Umbrella motion of formyl chloride

Let x measure the pyramidal distortion at C in formyl chloride (SMILES O=CCl), as mass-weighted distance from planarity along a relaxed path, in units of 0.64 √u Å. In cm⁻¹, on the whole line,

H = −41.2 d²/dx² + V, V = 5502x² − 419x⁴ + 35x⁶.

V was fitted to CCSD(T)/def2-TZVPP energies for |x| ≤ 1.4 (rms error under 0.5 cm⁻¹); the rounded numbers define H. Bound the lowest even and odd levels, E₀ and E₁, and their difference δ. All claims are about this model, not about experiment.

Bounds, including derived ones and any figure marked "at most", are rounded outwards (lower ones down, upper ones up). Widths, ratios and the percentage come from the printed numbers.

V has a single minimum, at x = 0, with harmonic quantum 952.2. A tangent to V as a function of x² is an oscillator that lies under it:

V ≈ −0.72 + 4248.11x² + (0.02 + 35x²)(x² − 5.986)².

Dropping the last term gives E₀ ≥ 417.6, from −0.72 + √(41.2·4248.11). That falls short of the best upper bound below by 12% of the zero-point energy, 473.8. The tangent at x² = 5.986 gives E₁ ≥ 1254.3, from −0.72 + 3√(41.2·4248.11).

Bazley and Fox keep part of what was dropped: R² ≥ RPR for any projector P. For that take

V = −5962.5 + 5123.25x² + (106 + 35x²)(x² − 7.5)².

Its oscillator has states |n⟩ at −5962.5 + 459.432(2n + 1), and R = x² − 7.5 has ⟨n|R|n⟩ = 0.04484(2n + 1) − 7.5 and ⟨n + 2|R|n⟩ = 0.04484√((n + 1)(n + 2)). The rest of V is 106R² + 35(xR)². With P on the first N states of a given parity (in the last square, on x times those), only finitely many levels move. For N = 1, R|0⟩ = −7.455|0⟩ + 0.06341|2⟩ and xR|1⟩ = −1.56|0⟩ − 2.165|2⟩ + 0.04651|4⟩, so the even block is

[473.5, 68.1, −2.5; 68.1, −3500.8, −3.5; −2.5, −3.5, −1827.5],

with lowest eigenvalue at least −3502; the first unmoved even level is 10.12. The smaller of the two bounds E₀, and is still below the tangent bound. Upper ends in the table are Ritz values in the same N + 2 states.

N | E₀ | E₁ | δ | width/final δ | time
1 | [−3502, 474] | [−2593, 1417] | [−3067, 4919] | 8.5 | 7 ms
2 | [−1527, 474] | [−624, 1417] | [−1098, 2944] | 4.3 | 8 ms
3 | [427, 474] | [1324, 1417] | [850, 990] | 0.15 | 100 ms
4 | [473.77497682, 473.77497777] | [1416.6636544, 1416.6636610] | [942.88867, 942.88869] | 2.1×10⁻⁸ | 10 ms
5 | [473.774977760, 473.774977766] | [1416.66366089, 1416.66366093] | [942.88868, 942.88869] | 1.1×10⁻⁸ | 10 ms

The two brackets separate at N = 3. At N = 2 the lower bound on E₀ is off by at most 2100 and the upper one by at most 0.23. The last row also gives E₂ in [2350.2828, 2350.2829] and E₃ in [3274.7494, 3274.7496]. So the fundamental of formyl chloride is 0.9902 times the harmonic one, and the next spacing, in [933.61913, 933.61924], is provably smaller than δ.

With the same V and other masses, and R chosen afresh for each:

change | kinetic coefficient | N | E₀ | δ | lower end/942.88868
D for H throughout | 29.8 | 5 | [403.227, 403.228] | [803.07, 803.08] | 0.852
T for H throughout | 25.7 | 4 | [374.573, 374.574] | [746.23, 746.24] | 0.791

Gaps and ratios use the printed bounds unless stated. Intermediate decimals and uncertified values are each rounded from full precision. The final bounds are the row N = 5, and the worked block is the row N = 1.